Ground-state bootstrap of an anharmonic well in a magnetic field

A spinless particle of unit mass and charge moves in ℝ², with ħ = 1, in a uniform field B = 1 across the plane. H = ½(p − A)² + V, with A = ½B(−y, x) and
  V = 2(x² + y²) − 0.5(x² + y²)² + 3x²y² + 0.1(x² + y²)³ − 2x.
Bound the ground energy E₀ on both sides.

Bounds, including those on V and trial energies, are rounded outwards (lower ones down, upper ones up). Widths and growth factors come from the printed numbers.

Expanded,
  H = 0.5p_x² + 0.5p_y² − 0.5xp_y + 0.5yp_x + 0.1x⁶ + 0.3x⁴y² + 0.3x²y⁴ + 0.1y⁶ − 0.5x⁴ + 2x²y² − 0.5y⁴ + 2.125x² + 2.125y² − 2x.
Means are averaged over the symmetry y → −y with complex conjugation. The equations of motion are
  i[H, x] = p_x + 0.5y
  i[H, y] = p_y − 0.5x
  i[H, p_x] = 0.5p_y − 0.6x⁵ − 1.2x³y² − 0.6xy⁴ + 2x³ − 4xy² − 4.25x + 2
  i[H, p_y] = −0.5p_x − 0.6x⁴y − 1.2x²y³ − 0.6y⁵ − 4x²y + 2y³ − 4.25y
and stationarity gives
  O = y: ⟨p_y⟩ − 0.5⟨x⟩ = 0
  O = p_x: 0.5⟨p_y⟩ − 0.6⟨x⁵⟩ − 1.2⟨x³y²⟩ − 0.6⟨xy⁴⟩ + 2⟨x³⟩ − 4⟨xy²⟩ − 4.25⟨x⟩ + 2 = 0
  O = xy: ⟨xp_y⟩ + ⟨yp_x⟩ − 0.5⟨x²⟩ + 0.5⟨y²⟩ = 0
  O = xp_x: ⟨p_x²⟩ + 0.5⟨xp_y⟩ + 0.5⟨yp_x⟩ − 0.6⟨x⁶⟩ − 1.2⟨x⁴y²⟩ − 0.6⟨x²y⁴⟩ + 2⟨x⁴⟩ − 4⟨x²y²⟩ − 4.25⟨x²⟩ + 2⟨x⟩ = 0
  O = yp_y: ⟨p_y²⟩ − 0.5⟨xp_y⟩ − 0.5⟨yp_x⟩ − 0.6⟨x⁴y²⟩ − 1.2⟨x²y⁴⟩ − 0.6⟨y⁶⟩ − 4⟨x²y²⟩ + 2⟨y⁴⟩ − 4.25⟨y²⟩ = 0
No operator lowers the ground energy, so ⟨O†[H, O]⟩ ≥ 0:
  O = x − iy: −⟨xp_y⟩ + ⟨yp_x⟩ + 0.5⟨x²⟩ + 0.5⟨y²⟩ + 1 ≥ 0
  O = p_x + ip_y: −0.5⟨p_x²⟩ − 0.5⟨p_y²⟩ + 0.6⟨x⁵p_y⟩ − 0.6⟨x⁴yp_x⟩ + 1.2⟨x³y²p_y⟩ − 1.2⟨x²y³p_x⟩ + 0.6⟨xy⁴p_y⟩ − 0.6⟨y⁵p_x⟩ − 2⟨x³p_y⟩ − 4⟨x²yp_x⟩ + 4⟨xy²p_y⟩ + 2⟨y³p_x⟩ + 4.25⟨xp_y⟩ − 4.25⟨yp_x⟩ − 2⟨p_y⟩ + 1.8⟨x⁴⟩ + 3.6⟨x²y²⟩ + 1.8⟨y⁴⟩ − ⟨x²⟩ − ⟨y²⟩ + 4.25 ≥ 0
  O = p_x − ip_y: 0.5⟨p_x²⟩ + 0.5⟨p_y²⟩ − 0.6⟨x⁵p_y⟩ + 0.6⟨x⁴yp_x⟩ − 1.2⟨x³y²p_y⟩ + 1.2⟨x²y³p_x⟩ − 0.6⟨xy⁴p_y⟩ + 0.6⟨y⁵p_x⟩ + 2⟨x³p_y⟩ + 4⟨x²yp_x⟩ − 4⟨xy²p_y⟩ − 2⟨y³p_x⟩ − 4.25⟨xp_y⟩ + 4.25⟨yp_x⟩ + 2⟨p_y⟩ + 1.8⟨x⁴⟩ + 3.6⟨x²y²⟩ + 1.8⟨y⁴⟩ − ⟨x²⟩ − ⟨y²⟩ + 4.25 ≥ 0
  O = p_x − ix: −⟨p_x²⟩ + 0.5⟨xp_y⟩ − 0.5⟨yp_x⟩ − 0.6⟨x⁶⟩ − 1.2⟨x⁴y²⟩ − 0.6⟨x²y⁴⟩ + 3.5⟨x⁴⟩ − 2.2⟨x²y²⟩ + 0.3⟨y⁴⟩ − 7.25⟨x²⟩ + 2⟨y²⟩ + 2⟨x⟩ + 2.625 ≥ 0
  O = p_y − iy: −⟨p_y²⟩ + 0.5⟨xp_y⟩ − 0.5⟨yp_x⟩ − 0.6⟨x⁴y²⟩ − 1.2⟨x²y⁴⟩ − 0.6⟨y⁶⟩ + 0.3⟨x⁴⟩ − 2.2⟨x²y²⟩ + 3.5⟨y⁴⟩ + 2⟨x²⟩ − 7.25⟨y²⟩ + 2.625 ≥ 0
Products of x and p are Weyl-ordered.

The lowest Landau level and V ≥ −0.541, which a sum of squares proves, give E₀ ≥ −0.041.

By themselves, squares O†O with O above weight 3 add nothing, since their leading terms can't cancel. They count in the rows that impose both ⟨O†O⟩ ≥ 0 and ⟨O†[H, O]⟩ ≥ 0. The weights are 1 for x and y and 3 for each momentum. The table has the least and greatest ⟨H⟩ that the constraints allow, for all O up to a weight, from exactly checked semidefinite duals. The width between them is relative to E₀ − min V ≈ 2.10.

constraints | free moments | lower | upper | width | seconds
squares only | 27 | 1.511 | none | — | 0.02
both, weight 3 | 27 | 1.511 | 2.12 | 0.29 | 0.06
both, weight 4 | 48 | 1.5589 | 1.591 | 0.015 | 0.2
both, weight 5 | 76 | 1.56292 | 1.56385 | 4.4×10⁻⁴ | 0.9
both, weight 6 | 106 | 1.5631234 | 1.563149 | 1.2×10⁻⁵ | 3
both, weight 7 | 148 | 1.56312674 | 1.56312690 | 7.6×10⁻⁸ | 13

A trial state with 46 oscillator states a mode gives E₀ ≤ 1.56312677. With constraints left out at weight 4, each bound's distance from the opposite end of the best interval, [1.56312674, 1.56312677], grows by the factor in brackets:

restriction | lower | upper
momenta appear in no product | 1.539 (×5.7) | 1.98 (×15)
no O above weight 3 mixes variables | 1.547 (×3.8) | 1.80 (×8.5)
⟨O†[H, O]⟩ ≥ 0 only to weight 3, stationarity kept | 1.545 (×4.3) | 1.644 (×2.9)
⟨O†O⟩ only to weight 3 | 1.511 (×12) | 2.00 (×16)

With ⟨H⟩ at most the trial state's energy, the constraints bound other means, beside uncertified values.

mean of | certified at weight 4 | an optimum with squares only
L = xp_y − yp_x | [0.1299, 0.1379] | 0.16
x² + y² | [0.713, 0.731] | 0.78
x | [0.498, 0.509] | 0.54
x² − y² | [0.281, 0.299] | 0.36
(x² + y²)² | [0.954, 1.008] | 1.16

The trial states (x + iy)ᵐ exp(−(x² + y²)/4v) have energies
  m = 0: 0.25/v + 4.25v − v² + 4.8v³ ≤ 2.070 at v = 0.23
  m = 1: 0.5/v − 0.5 + 8.5v − 3v² + 19.2v³ ≤ 3.702 at v = 0.22
At B = 0, weight 4 and a trial state put the ground energy in [1.5009, 1.5057], so the diamagnetic shift is in [0.05742, 0.06223]. In other fields, at weight 4:

B | E₀ | ⟨xp_y − yp_x⟩
0.5 | [1.515, 1.549] | [0.062, 0.075]
1.5 | [1.629, 1.660] | [0.197, 0.221]
2 | [1.724, 1.753] | [0.268, 0.297]